Ising wheel of six spins with a mode that stretches one bond and shortens another

With Pauli matrices X, Y, Z, and no cut-off on the quanta, whose energy is the unit,
H = h + a†a + gV(a + a†), g = 0.6,
h = 0.5(X₁ + X₂ + X₃ + X₄ + X₅ + X₆) + 0.25(Z₁Z₂ + Z₁Z₃ + Z₁Z₄ + Z₁Z₅ + Z₁Z₆ + Z₂Z₃ + Z₂Z₆ + Z₃Z₄ + Z₄Z₅ + Z₅Z₆),
V = −Z₃Z₄ + Z₅Z₆.
Enclose the lowest energy E.

Bounds are rounded outwards (lower ones down, upper ones up). Gaps come from the printed numbers.

h has the lowest level −3.236. With |A|² = A†A, dropping |a + gV|² leaves h − 0.36V² ≥ −4.084, where
V² = 2 − 2Z₃Z₄Z₅Z₆.
The bound ignores the commutators
C = [h, V] = i(Y₃Z₄ + Z₃Y₄ − Y₅Z₆ − Z₅Y₆),
D = [V, C] = −2(X₃ + X₄ + X₅ + X₆),
C†C = 4 + 2(X₃X₄ + X₅X₆) − 2(Y₃Z₄Y₅Z₆ + Y₃Z₄Z₅Y₆ + Z₃Y₄Y₅Z₆ + Z₃Y₄Z₅Y₆).

Eigenstates have ⟨[H, Va]⟩ = ⟨(C − V)a − gV²⟩ = 0. Adding cg times this and its adjoint turns the square into |a + g(1 − c)V − gcC|², and leaves h − g²[(1 + c²)V² − c(1 − c)D + c²C†C]. Its lowest level, a lower bound on E for any c, is at least −3.832 at c = 0.15, −3.801 at 0.2, −3.797 at 0.25, −3.817 at 0.3 and −3.939 at 0.4 (near the best of eleven values tried, 10 ms in all). For c = 0.25 the operator is
h − 0.3825V² + 0.0675D − 0.0225C†C = −0.855 + 0.5(X₁ + X₂) + 0.365(X₃ + X₄ + X₅ + X₆) + 0.25(Z₁Z₂ + Z₁Z₃ + Z₁Z₄ + Z₁Z₅ + Z₁Z₆ + Z₂Z₃ + Z₂Z₆ + Z₃Z₄ + Z₄Z₅ + Z₅Z₆) − 0.045(X₃X₄ + X₅X₆) + 0.045(Y₃Z₄Y₅Z₆ + Y₃Z₄Z₅Y₆ + Z₃Y₄Y₅Z₆ + Z₃Y₄Z₅Y₆) + 0.765Z₃Z₄Z₅Z₆.

The adiabatic bound works with the coordinate q = (a + a†)/2 instead. The zero-point energy of an oscillator of frequency κ gives a†a ≥ (1 − κ²)q² − (1 − κ)/2, and what is left can be minimized at each q. The lowest level of h + 1.2qV is concave in q, so it lies above its chords, and its slope is at most 2.4 in size. At q = 0, ±0.2, …, ±1.4 it is at least −3.236, −3.297, −3.471, −3.736, −4.066, −4.441, −4.845, −5.268. With κ = 0.2 the worst piece is −2.421 − 2.02q + 0.96q² − 0.4, at q ≈ 1.052, so E ≥ −3.884. A finer and wider grid gives −3.881 at κ = 0.25, and a coherent state at q = 0.95 gives E ≤ −3.440.

Ritz gives −3.479 with 1 quantum, −3.570 with 2, −3.6273 with 4 and −3.634001 with 8. From below, E ≥ x if every 64×64 pivot Fₙ = h + n − x − (n + 1)g²VFₙ₊₁⁻¹V is positive, where a completed square shows Fₙ ≥ n/2 for large n. With that and Ritz at 19 quanta, E is in [−3.6340114, −3.6340113] (70 ms). Relative to the shift from h's level (≈ 0.398) the gaps are 113% (square), 41% (commutator) and 62% (adiabatic).

uncertified means | h | V² | D | C†C
lowest level at c = 0 | −3.10 | 2.73 | 6.98 | 5.01
at c = 0.25 | −3.04 | 2.87 | 6.54 | 4.55
Ritz state, with ⟨a†a⟩ ≈ 0.49 | −2.81 | 2.82 | 5.64 | 7.01

As g varies, with the lower bounds on the left:
g | square | commutator (c) | adiabatic (κ) | E | coherent state
0.15 | −3.281 | −3.262 (0.2) | −3.261 (0.95) | [−3.252, −3.251] | −3.235
0.3 | −3.421 | −3.346 (0.2) | −3.342 (0.8) | [−3.304, −3.303] | −3.235
0.45 | −3.679 | −3.508 (0.25) | −3.510 (0.5) | [−3.410, −3.409] | −3.235
0.6 | −4.084 | −3.797 (0.25) | −3.881 (0.25) | [−3.635, −3.634] | −3.440
0.9 | −5.469 | −5.114 (0.15) | −5.463 (0.1) | [−5.001, −5.000] | −4.979
1.2 | −7.720 | −7.516 (0.1) | −7.913 (0.05) | [−7.428, −7.427] | −7.422